The third Pᵉ level of three bosons on a centre of charge 4, by projecting the repulsion

Three identical spinless bosons of unit mass and charge −1 move around a fixed charge Z = 4. In the continuum and in atomic units, H = Σᵢ(pᵢ²/2 − 4/rᵢ) + Σᵢ<ⱼ 1/rᵢⱼ. The sector Pᵉ has L = 1 and even parity, with multiplets at E₁ ≤ E₂ ≤ …. Enclose E₃.

Bounds and ranges are rounded outwards (lower ends down, upper ends up), with levels without repulsion and the blocks' levels rounded down. The shares kept and each step's gap come from the printed numbers.

Without repulsion the orbitals lie at −8/n², and Pᵉ begins with 1s2p3p at −10.8889; 1s2p4p at −10.5; 1s2p5p at −10.32; 1s2p6p at −10.2223. So E₃ ≥ −10.32. As Z → ∞ the third level becomes 1s2p5p. The hydrogenic Slater integrals of 1s2p5p, in units of Z, are F⁰ = 59/243, G¹ = 112/2187 for 1s2p; F⁰ = 0.03949, G¹ = 0.002787 for 1s5p; F⁰ = 0.03648, F² = 0.004795, G⁰ = 0.001446, G² = 0.001906 for 2p5p.

For a projector P on pair functions, Cauchy–Schwarz gives 1/r₁₂ ≥ P(P r₁₂ P)⁻¹P (Bazley). With a single function this replaces ⟨1/r₁₂⟩ by 1/⟨r₁₂⟩. At Z = 4 the three pairs of 1s2p5p Pᵉ are:
pair | number | ⟨1/r₁₂⟩ | ⟨r₁₂⟩ | share kept
1s2p P° | 1 | F⁰ + G¹/3 = 1.039 | 1.277 | 75%
1s5p P° | 1 | F⁰ + G¹/3 = 0.1617 | 9.134 | 68%
2p5p Pᵉ | 1 | F⁰ − F²/5 − G⁰ + G²/5 = 0.1378 | 9.238 | 79%
Summed over pairs, that keeps 1.00 of a repulsion of 1.34.

Let P cover all pairs from 1s, 2p–5p, so that a boson outside this set feels no repulsion. Lower all omitted orbitals of each l to the first of them, written for instance ≥3d (Fox). This comparison Hamiltonian splits into blocks. The inner block, with all three in the set, has six states, starting at −9.4804, −9.3388 and −9.1503. The others have infinitely degenerate levels. Here are the lowest few, one for each symmetry of the core, which is named by its largest component:
1s + ≥3d, ≥3d: −8.0000 − 8/9 − 8/9 ≥ −9.7778
1s2p P° + ≥6p: −9.1897 − 8/36 ≥ −9.4120
The first undercuts −9.1503, so E₃ ≥ −9.7778.

Next we add hydrogenic shells or compact orbitals r^(l+j) exp(−3.2r), j = 0, 1, …, whose one-boson levels are also replaced by lower bounds. Compact (1,1) means one s and one p in all. At each step E₃ lies above the lesser of the two block columns, and below full CI in the same orbitals, all verified in interval arithmetic. Gaps are relative to 1.1204, the best CI energy's rise above −10.32, and times leave out the integrals and the other moves.
step | added | states | inner block's third level | lowest other block | CI | gap | seconds | other moves tried, and their gaps
1 | 1s, 2p–5p | 6 | −9.1503 | 1s + ≥3d, ≥3d at −9.7778 | −8.7347 | 93% | 0.05 | –
2 | 6p–7p, 3d | 51 | −9.2776 | P° + ≥8p at −9.3105 | −9.1738 | 12% | 0.02 | –
3 | compact (1,1) | 91 | −9.2448 | P° + ≥8p at −9.2782 | −9.1916 | 7.7% | 0.04 | 8p–9p: 9.1%
4 | compact (2,2,1) | 217 | −9.2152 | P° + ≥8p at −9.2501 | −9.1981 | 4.6% | 0.1 | 8p–9p: 4.7%
5 | 8p–9p | 340 | −9.2152 | P° + ≥10p at −9.2051 | −9.1983 | 1.5% | 0.2 | –
6 | compact (3,3,2,1) | 673 | −9.2104 | P° + ≥10p at −9.2005 | −9.1991 | 1.0% | 0.2 | 10p: 1.5%; 4d: 1.5%
7 | compact (5,4,3,2) | 1250 | −9.2076 | P° + ≥10p at −9.1979 | −9.1994 | 0.73% | 0.2 | 10p: 1.0%; 4d: 0.98%
8 | compact (7,6,5,4,3) | 3581 | −9.2049 | P° + ≥10p at −9.1953 | −9.1996 | 0.47% | 0.5 | 10p: 0.73%; 4d: 0.71%
9 | 4d | 4067 | −9.2047 | P° + ≥10p at −9.1953 | −9.1996 | 0.46% | 0.5 | 10p: 0.47%
Step 2 moves the limiting block's ≥3d to ≥4d for two bosons, worth 8(1/9 − 1/16 + 1/9 − 1/16) = 0.778, and the bound, now set by P° + ≥8p, gains 0.4673. Step 5 moves the limiting block's ≥8p to ≥10p, worth 8(1/64 − 1/100) = 0.0450, and the bound, now set by the inner block, gains 0.0349. Thus −9.2047 ≤ E₃ ≤ −9.1996, from step 9.

These diagnostics are uncertified, and use unrounded values. The last CI state's repulsion of 0.908 comes mainly from the pair symmetries below. The fourth column is the share that the projection misses in each step's own CI state. The last is how far the third inner level, whichever state that then is, falls if this symmetry's repulsion is dropped.
symmetry | pairs | repulsion | missed at steps 1–9 | fall
P° | 2.00 | 0.831 | 25%, 9.4%, 4.1%, 1.7%, 1.7%, 1.2%, 0.87%, 0.55%, 0.55% | 0.991
Pᵉ | 1.00 | 0.0768 | 16%, 1.1%, 1.0%, 0.66%, 0.67%, 0.52%, 0.46%, 0.35%, 0.17% | 0.0901
In all 0.0047 is missed, 97% of it in P° pairs, against a last gap of 0.0051. Traces aside, the CI state (in brackets, the inner block's) has 1.000 (1.000) s and 2.000 (2.000) p bosons, and in unscreened orbitals it includes 59% (60%) 1s2p6p, 21% (21%) 1s2p7p, 6.4% (6.2%) 1s3p6p and 4.6% (4.7%) 1s2p4p.

A core with L = 0 and even parity can't couple with a free boson to Pᵉ. The Pᵉ continuum starts at the lowest P° level of two bosons, which a separate calculation puts in [−9.1108, −9.1107]. So E₃ is bound by 0.0888 to 0.0940. Step 9's other eigenvalues put E₁ in [−9.3906, −9.3849] and E₂ in [−9.2598, −9.2545]. With the inner block's next level in place of its third, the lower bound on E₄ first clears −9.1996 at step 7, with −9.1979, and reaches −9.1953 at step 8, which proves E₄ − E₃ ≥ 0.0043.

Beyond first order, Δ = E₃ + (129/200)Z² − 0.33474Z lies in [−0.2237, −0.2185]. Projection and CI at other charges give:
Z = 6 (1s, 2p–7p, 3d–4d + 25 compact): E₃ in [−21.445, −21.432], Δ in [−0.234, −0.220]
Z = 10 (1s, 2p–7p, 3d + 25 compact): E₃ in [−61.404, −61.373], Δ in [−0.252, −0.220]